A particle in a polyiamond of 44 triangles

·· ·· ·· ·· ▲A ▼B ▲C ·· ▲D ▼E ▲F ·· ··
·· ▲G ▼H ▲I ▼J ▲K ▼L ▲M ▼N ▲O ▼P ▲Q ▼R
▲S ▼T ▲U ▼V ▲W ▼X ▲Y ▼Z ▲a ▼b ▲c ▼d ··
·· ·· ▼e ▲f ▼g ▲h ▼i ▲j ▼k ▲l ·· ·· ··
·· ·· ·· ▼m ·· ▼n ▲o ▼p ▲q ▼r ·· ·· ··

These equilateral triangles of side 1 are joined along their common edges. Bound the lowest eigenvalue λ₁ of the continuum −∇² with hard walls. Then enclose the next levels.

Bounds are rounded outwards (lower ones down, upper ones up), and the tabulated levels μ are rounded down. Gaps and ratios come from the printed bounds.

The area is 11√3, so Faber–Krahn gives λ₁ ≥ 0.9535. Along the three lattice directions, chord lengths ℓ are at most (6, 5, 5) in M, Y, Z and a; (6, 5, 4) in J, K, L and X; (5, 5, 4) in i, j and k. Each chord costs at least π²/ℓ², |∇ψ|² is 2/3 of the three squared derivatives' sum, and no triangle, listed or not, has a smaller Σ1/ℓ² than the first, so λ₁ ≥ (2π²/3)(1/36 + 1/25 + 1/25) ≥ 0.7091.

Crouzeix–Raviart functions are linear on each triangle and match only at edge midpoints. Their lowest level μ obeys μu = 16u − 4s, where s sums u over the other edges of an edge's two triangles. By Collatz–Wielandt, the largest s/u for any positive u on the 55 inner edges bounds μ from below:

edge | u | s | s/u ≤
AB | 14 | 35 + 16 = 51 | 3.643
AJ | 35 | 14 + 51 + 65 = 130 | 3.715
BC | 16 | 14 + 42 = 56 | 3.500
CL | 42 | 16 + 70 + 69 = 155 | 3.691
DE | 11 | 33 + 8 = 41 | 3.728
DN | 33 | 11 + 63 + 49 = 123 | 3.728
EF | 8 | 11 + 18 = 29 | 3.625
FP | 18 | 8 + 37 + 21 = 66 | 3.667
GH | 13 | 15 + 32 = 47 | 3.616
GT | 15 | 13 + 12 + 28 = 53 | 3.534
HI | 32 | 13 + 51 + 55 = 119 | 3.719
IJ | 51 | 35 + 32 + 55 + 65 = 187 | 3.667
IV | 55 | 32 + 51 + 49 + 71 = 203 | 3.691
JK | 65 | 35 + 51 + 70 + 85 = 241 | 3.708
KL | 70 | 42 + 65 + 85 + 69 = 261 | 3.729
KX | 85 | 65 + 70 + 87 + 95 = 317 | 3.730
LM | 69 | 42 + 70 + 63 + 82 = 257 | 3.725
MN | 63 | 33 + 69 + 82 + 49 = 233 | 3.699
MZ | 82 | 69 + 63 + 93 + 81 = 306 | 3.732
NO | 49 | 33 + 63 + 37 + 49 = 182 | 3.715
OP | 37 | 18 + 49 + 49 + 21 = 137 | 3.703
Ob | 49 | 49 + 37 + 62 + 34 = 182 | 3.715
PQ | 21 | 18 + 37 + 9 + 12 = 76 | 3.620
QR | 9 | 21 + 12 = 33 | 3.667
Qd | 12 | 21 + 9 + 13 = 43 | 3.584
ST | 12 | 15 + 28 = 43 | 3.584
TU | 28 | 15 + 12 + 49 + 28 = 104 | 3.715
UV | 49 | 55 + 28 + 28 + 71 = 182 | 3.715
Ue | 28 | 28 + 49 + 27 = 104 | 3.715
VW | 71 | 55 + 49 + 87 + 73 = 264 | 3.719
WX | 87 | 85 + 71 + 73 + 95 = 324 | 3.725
Wg | 73 | 71 + 87 + 50 + 63 = 271 | 3.713
XY | 95 | 85 + 87 + 93 + 89 = 354 | 3.727
YZ | 93 | 82 + 95 + 89 + 81 = 347 | 3.732
Yi | 89 | 95 + 93 + 71 + 72 = 331 | 3.720
Za | 81 | 82 + 93 + 62 + 65 = 302 | 3.729
ab | 62 | 49 + 81 + 65 + 34 = 229 | 3.694
ak | 65 | 81 + 62 + 60 + 37 = 240 | 3.693
bc | 34 | 49 + 62 + 13 = 124 | 3.648
cd | 13 | 12 + 34 = 46 | 3.539
ef | 27 | 28 + 50 + 21 = 99 | 3.667
fg | 50 | 73 + 27 + 21 + 63 = 184 | 3.680
fm | 21 | 27 + 50 = 77 | 3.667
gh | 63 | 73 + 50 + 71 + 41 = 235 | 3.731
hi | 71 | 89 + 63 + 41 + 72 = 265 | 3.733
hn | 41 | 63 + 71 + 18 = 152 | 3.708
ij | 72 | 89 + 71 + 60 + 48 = 268 | 3.723
jk | 60 | 65 + 72 + 48 + 37 = 222 | 3.700
jp | 48 | 72 + 60 + 24 + 22 = 178 | 3.709
kl | 37 | 65 + 60 + 13 = 138 | 3.730
lr | 13 | 37 + 10 = 47 | 3.616
no | 18 | 41 + 24 = 65 | 3.612
op | 24 | 48 + 18 + 22 = 88 | 3.667
pq | 22 | 48 + 24 + 10 = 82 | 3.728
qr | 10 | 13 + 22 = 35 | 3.500

So μ ≥ 16 − 4×265/71 = 76/71, from hi. Liu's bound 1/λ₁ ≤ 1/μ + (0.1893h)² allows for what such functions miss on triangles of side h. With h = 1 it gives λ₁ ≥ 1.030. From above, take a continuous piecewise linear ψ with these values on the lattice with h = 1/2, where dots lie on the wall:

                     ·   ·   ·       ·   ·   ·
                   ·   3   3   ·   ·   2   1   ·
         ·   ·   ·   6   8   6   ·   4   4   2   ·   ·   ·
       ·   3   5   9  12  13  11   9   7   5   3   1   ·
     ·   3   6  11  15  17  17  15  11   7   4   2   ·
   ·   1   5   9  14  17  19  18  14   8   4   2   ·
 ·   ·   ·   5  10  14  17  18  16  10   ·   ·   ·
           ·   5   8  11  14  14  11   5   ·
             ·   2   ·   7  10   9   6   3   ·
               ·   ·   ·   4   5   4   2   ·
                 ·       ·   ·   ·   ·   ·

With Σψ² = 6228 and Σψψ′ = 17041 over neighbouring pairs, λ₁ ≤ 32(18684 − 17041)/(18684 + 17041) ≤ 1.472. On finer meshes, the same two methods give:

h | edges | μ | lower | upper | gap/upper | time
1/2 | 242 | 1.25807 | 1.244 | 1.460 | 15% | 30 ms
1/4 | 1012 | 1.308 | 1.304 | 1.388 | 6.1% | 40 ms
1/8 | 4136 | 1.329 | 1.328 | 1.362 | 2.5% | 0.1 s
1/16 | 16720 | 1.3383 | 1.338 | 1.352 | 1.0% | 2.4 s (also bounding λ₂ to λ₉)

The finest mesh also proves λ₂ ≥ ρ = 2.69. For a normalized trial state u of energy Λ < ρ and a field σ with div σ = −Λu, let η² = ∫|σ − ∇u|². Lehmann–Goerisch gives 1/λ₁ ≤ 1/Λ + ρη²/(Λ²(ρ − Λ)).

degree | triangles | η² | lower | upper Λ | gap/upper | time
2 | 176 | 0.026 | 1.312 | 1.363 | 3.7% | 20 ms
4 | 176 | 0.0068 | 1.335 | 1.3491 | 1.0% | 40 ms
2 | 320, graded | 0.0034 | 1.3410 | 1.3478 | 0.50% | 30 ms
4 | 464, graded | 3.15×10⁻⁵ | 1.344788 | 1.3448511 | 0.0047% | 0.1 s

With λ₆ ≥ 6.1 and five trial states of degree 4, the matrix form of the same bound gives:

level | Liu, h = 1/16 | lower | upper | upper over λ₁'s
2 | 2.698 | 2.70837 | 2.70854 | 2.01
3 | 3.342 | 3.35050 | 3.35064 | 2.49
4 | 4.281 | 4.29270 | 4.29295 | 3.19
5 | 5.500 | 5.5179 | 5.5193 | 4.10